Rydberg blockade on a 12-site fragment of the face-centred cubic lattice, at detuning Δ = 1

Among 12 atoms, the blockaded pairs are 1–2, 1–3, 2–3, 3–5, 3–6, 4–5, 4–7, 5–7, 6–8, 6–9, 7–10, 8–9, 8–10, 10–11, 10–12, 11–12. No such pair may be doubly excited. In units of half the Rabi frequency, H = −Σ σˣᵢ − Δk on the allowed configurations, where k counts excited atoms and Δ = 1. Bound the lowest energy E₀.

Bounds, including those on Hψ/ψ, ⟨k⟩ and the cliques' levels, are rounded outwards (lower ones down, upper ones up). Widths come from the printed bounds.

Keeping the blockade only inside the cliques {1,2,3}, {4,5,7}, {6,8,9}, {10,11,12} enlarges the space, which can only lower the energy. Each clique is then a superatom whose drive grows as √size, with lowest level −(1 + √(1 + 4×3))/2 > −2.303, so E₀ ≥ −4×2.303 = −9.212.

Off-diagonal elements are ≤ 0, so E₀ ≥ min Hψ/ψ for any ψ > 0 (Barta). The N(k) configurations with k excitations leave at most F(k) atoms free to be excited. Take ψ = 0.77ᵏ. Then Hψ/ψ (last column) is lowest for an excited set that leaves the most free:
k | N | such a set | its free atoms | F | −k/0.77 − k − 0.77F ≥
0 | 1 | {} | {1…12} | 12 | −9.24
1 | 12 | {1} | {4…12} | 9 | −9.23
2 | 50 | {1,4} | {6,8…12} | 6 | −9.22
3 | 86 | {1,4,6} | {10,11,12} | 3 | −9.21
4 | 53 | {1,4,6,10} | {} | 0 | −9.2
So this ψ gives E₀ ≥ −9.24. From above, ψ = 0.8ᵏ weights the rows by N×0.64ᵏ ≈ 1, 7.68, 20.5, 22.5, 8.89. The unrounded weights give ⟨k⟩ ≥ 2.50577, so E₀ ≤ −(1 + 2/0.8)⟨k⟩ ≤ −8.77.

Now let ψ be any function of k. Barta gives E₀ ≥ −9.22 if every ratio r(k) = ψ(k+1)/ψ(k) has F(k)r(k) ≤ 9.22 − k − k/r(k−1). Rounding each down:
  r(0) = 9.22/12 → 0.768
  r(1) = (9.22 − 1 − 1/0.768)/9 → 0.768
  r(2) = (9.22 − 2 − 2/0.768)/6 → 0.769
  r(3) = (9.22 − 3 − 3/0.769)/3 → 0.772
and finally 9.22 − 4 − 4/0.772 ≈ 0.039 ≥ 0. This is a tridiagonal eigenproblem with squared off-diagonals (k+1)F(k) = 12, 18, 18, 12. Rayleigh's upper bound replaces F(k) by its mean (k+1)N(k+1)/N(k), giving 12, 2²×50/12 ≈ 16.7, 3²×86/50 ≈ 15.5, 4²×53/86 ≈ 9.86.

Barta's and Rayleigh's bounds, each optimized separately, with parameters counted after symmetry and widths relative to the 4.8685 that driving provably gains below −4:
  ψ(k), from the two tridiagonal eigenvalues (4 parameters): [−9.2112, −8.7745], 9.0%
  a factor per excited atom (4 parameters): [−9.2112, −8.8535], 7.3%
  × a function of k (7 parameters): [−9.2093, −8.8544], 7.3%
  × a factor per free atom (9 parameters): [−8.9657, −8.8679], 2.0%
  × second-neighbour pair factors (12 parameters): [−8.9265, −8.8682], 1.2%
  eigenvector (all 202 configurations): [−8.8686, −8.8685]

Eigenvectors also give E₀ ≥ −8.2517 at Δ = 0.75 and −9.5208 at 1.25. By concavity in Δ, the ground state's ⟨k⟩ lies between 4(8.8685 − 8.2517) = 2.4672 and 4(9.5208 − 8.8685) = 2.6092.